A donor in a parabolic well and a perpendicular magnetic field

The confinement has ω_z = 1, and B = 0.5 lies along z. In effective atomic units and without spin, H = ½(p + A)² + ½z² − 1/r, with A = (−0.25y, 0.25x, 0). Enclose E, the lowest level with L_z = m = −2 and odd parity under z → −z, in the 3D continuum.

Bounds, including intermediate ones, are rounded outwards (lower ones down, upper ones up), and each ε up to which W ≥ 0 is proved is rounded down. Gaps and percentages come from the printed numbers.

In this sector H = H₀ − 1/r with H₀ = ½p² + 0.03125ρ² + ½z² − 0.5, where ρ² = x² + y². Its transverse frequency is 0.25. Its spectrum in the sector starts at E₀ = 3·0.25 + 1.5·1 − 0.5 = 1.75.

Dropping the harmonic terms leaves the Coulomb level n = 4, so E ≥ −1/32 − 0.5. By the diamagnetic inequality in the half-space z > 0, 0.16(p + A)² − 1/r ≥ −0.125/0.32. The rest of H is at least 1.4069, so E ≥ 1.0162. The tangent 0.03125ρ² ≥ 0.4841 − 1.875/ρ² turns |m| = 2 into 0.5 and n into 2.5, so dropping the well in z, E ≥ −0.0959. Giving 0.075p² to the attraction puts its level n = 4 at −0.03125/0.15. Then H₀ − 0.075p² starts at 2.25·√0.85 − 0.5 ≥ 1.5743. Together, E ≥ 1.3659. From above, the trial function r³ e^(−λr) with nℓ = 4f has ⟨H⟩ = 0.5λ² − 0.25λ − 0.5 + 4.21875/λ², and λ = 1.8 gives E ≤ 1.9721.

To prove E ≥ ε, show that H − ε has no negative eigenvalue. For a share t of the kinetic energy, write H − ε = [t(p² + λ²)/2 − 1/r] + W. The bracket is diagonal in the Sturmians, which are Coulomb functions with the common exponent λ and ⟨1/r⟩ = 1. Its entries are tλn − 1, with n = radial nodes + ℓ + 1, so only the first few are negative. If W ≥ 0, then W ≥ WP(PWP)⁻¹PW for any projector P (Aronszajn), and with P on a few Sturmians that leaves a finite matrix. For one function φ, with w = ⟨s, Wφ⟩ on each Sturmian s, the determinant changes sign, so that one negative eigenvalue is lifted, if ⟨φ, Wφ⟩ + Σw²/(tλn − 1) < 0. Sturmians left out of a table have w = 0.

Take t = 0.11, λ = 2 and ε = 1.402. Then H₀ − 0.055p² starts at 2.25·√0.89 − 0.5 ≥ 1.6226. That is at least ε + tλ²/2 = 1.622, so W ≥ 0. For the single Sturmian φ with nℓ = 4f,
  Wφ = [7.12/r − 3.902 + 0.03125ρ² + ½z²]φ.
The table has each operator's element between s and φ at λ = 1. By scaling, w is their sum with the weights −3.902/2 = −1.951, 0.03125/2³ ≈ 0.0039063 and 0.5/2³ = 0.0625, plus 7.12 for s = φ.
s (nℓ) | overlap | ρ² | z² | w | tλn − 1 | w²/(tλn − 1)
4f | 4 | 60 | 30 | 1.425 | −0.12 | −16.92
5f | −√2 | −45√2 | −45√2/2 | 0.5218 | 0.1 | 2.723
6f | 0 | 30 | 15 | 1.055 | 0.32 | 3.478
6h | 0 | −12√5 | 12√5 | 1.572 | 0.32 | 7.722
7f | 0 | −√30 | −√30/2 | −0.1926 | 0.54 | 0.06869
7h | 0 | 2√15 | −2√15 | −0.4539 | 0.54 | 0.3815
The last column and ⟨φ, Wφ⟩ = 1.425 add up to −1.1 < 0. That lifts the bracket's only negative entry, so E ≥ 1.402.

Now P takes all Sturmians with n ≤ N. The upper bound is Rayleigh–Ritz's in the same shells, with its own λ, and both are checked in interval arithmetic.
N | functions | λ | t | lower | upper | gap/binding | seconds, given λ
4 | 1 | 2 | 0.11 | 1.402 | 1.98 | 1.8 | 0.02
5 | 2 | 1.6 | 0.138 | 1.409 | 1.88 | 1.5 | 0.02
6 | 4 | 2.1 | 0.0973 | 1.422 | 1.59 | 0.53 | 0.03
8 | 9 | 2.5 | 0.0752 | 1.4287 | 1.474 | 0.14 | 0.02
10 | 16 | 2.5 | 0.07437 | 1.4322 | 1.444 | 0.037 | 0.03
13 | 30 | 2.5 | 0.0742 | 1.43304 | 1.4348 | 0.0056 | 0.03
17 | 56 | 3 | 0.05617 | 1.4331164 | 1.433182 | 2.1e-4 | 0.06
23 | 110 | 4 | 0.03468 | 1.4331206 | 1.43312555 | 1.6e-5 | 0.2
31 | 210 | 4 | 0.034 | 1.4331253341 | 1.4331253374 | 1.0e-8 | 0.08
The binding energy obeys 0.3168746626 ≤ E₀ − E ≤ 0.3168746659, and relative gaps use its lower end. The earlier lower bounds fall short of the best upper one by 620% (free atom), 132% (diamagnetic inequality), 483% (tangent), 21% (shared kinetic energy) and 9.8% (one-function projection). For a host like InP (mass 0.08, permittivity 12.5) the energy unit is 13.9 meV, so this level lies about 4.40 meV below E₀ at 4.81 T.

Keeping only the lowest angular momenta, at N = 23 and the same λ, with t searched afresh:
max ℓ | its weight in ψ at N = 31 (uncertified) | lower | upper
3 | 0.7002 | 1.357 | 1.85
5 | 0.2348 | 1.419 | 1.55
7 | 0.0530 | 1.4299 | 1.464
9 | 0.0100 | 1.43250 | 1.4405
11 | 0.0017 | 1.43301 | 1.4347

At N = 23 and λ = 4, a small t leaves more Sturmians with tλn < 1, and a large t makes W ≥ 0 fail sooner:
t | 1/(tλ) | W ≥ 0 is proved up to ε = | lower
0.003 | 83.3 | 1.7226 | none found
0.009 | 27.8 | 1.6678 | none found
0.02 | 12.5 | 1.5673 | 1.433110
0.03468 | 7.21 | 1.4332 | 1.4331206
0.069 | 3.62 | 1.1189 | 1.118

The best Ritz function's moments (uncertified), with the first trial's in brackets, are ⟨1/r⟩ ≈ 0.331 (0.450), ⟨ρ²⟩ ≈ 10.0 (4.63) and ⟨z²⟩ ≈ 1.47 (2.31).

Other levels, bounded the same way:
sector | level | lower | upper | level − E ≥ | ≤
m = 0, even in z | 1 | −0.20428 | −0.20427 | −1.63741 | −1.63739
m = 0, odd in z | 1 | 1.14774 | 1.14775 | −0.28539 | −0.28537
m = −1, even in z | 1 | 0.28222 | 0.28223 | −1.15091 | −1.15089

Varying a factor on the confining frequencies:
factor | E₀ | binding at least | at most
0.3 | 0.7 | 0.27455 | 0.27457
0.7 | 1.3 | 0.30618 | 0.30619
1 | 1.75 | 0.31687 | 0.31688
1.4 | 2.35 | 0.32541 | 0.32544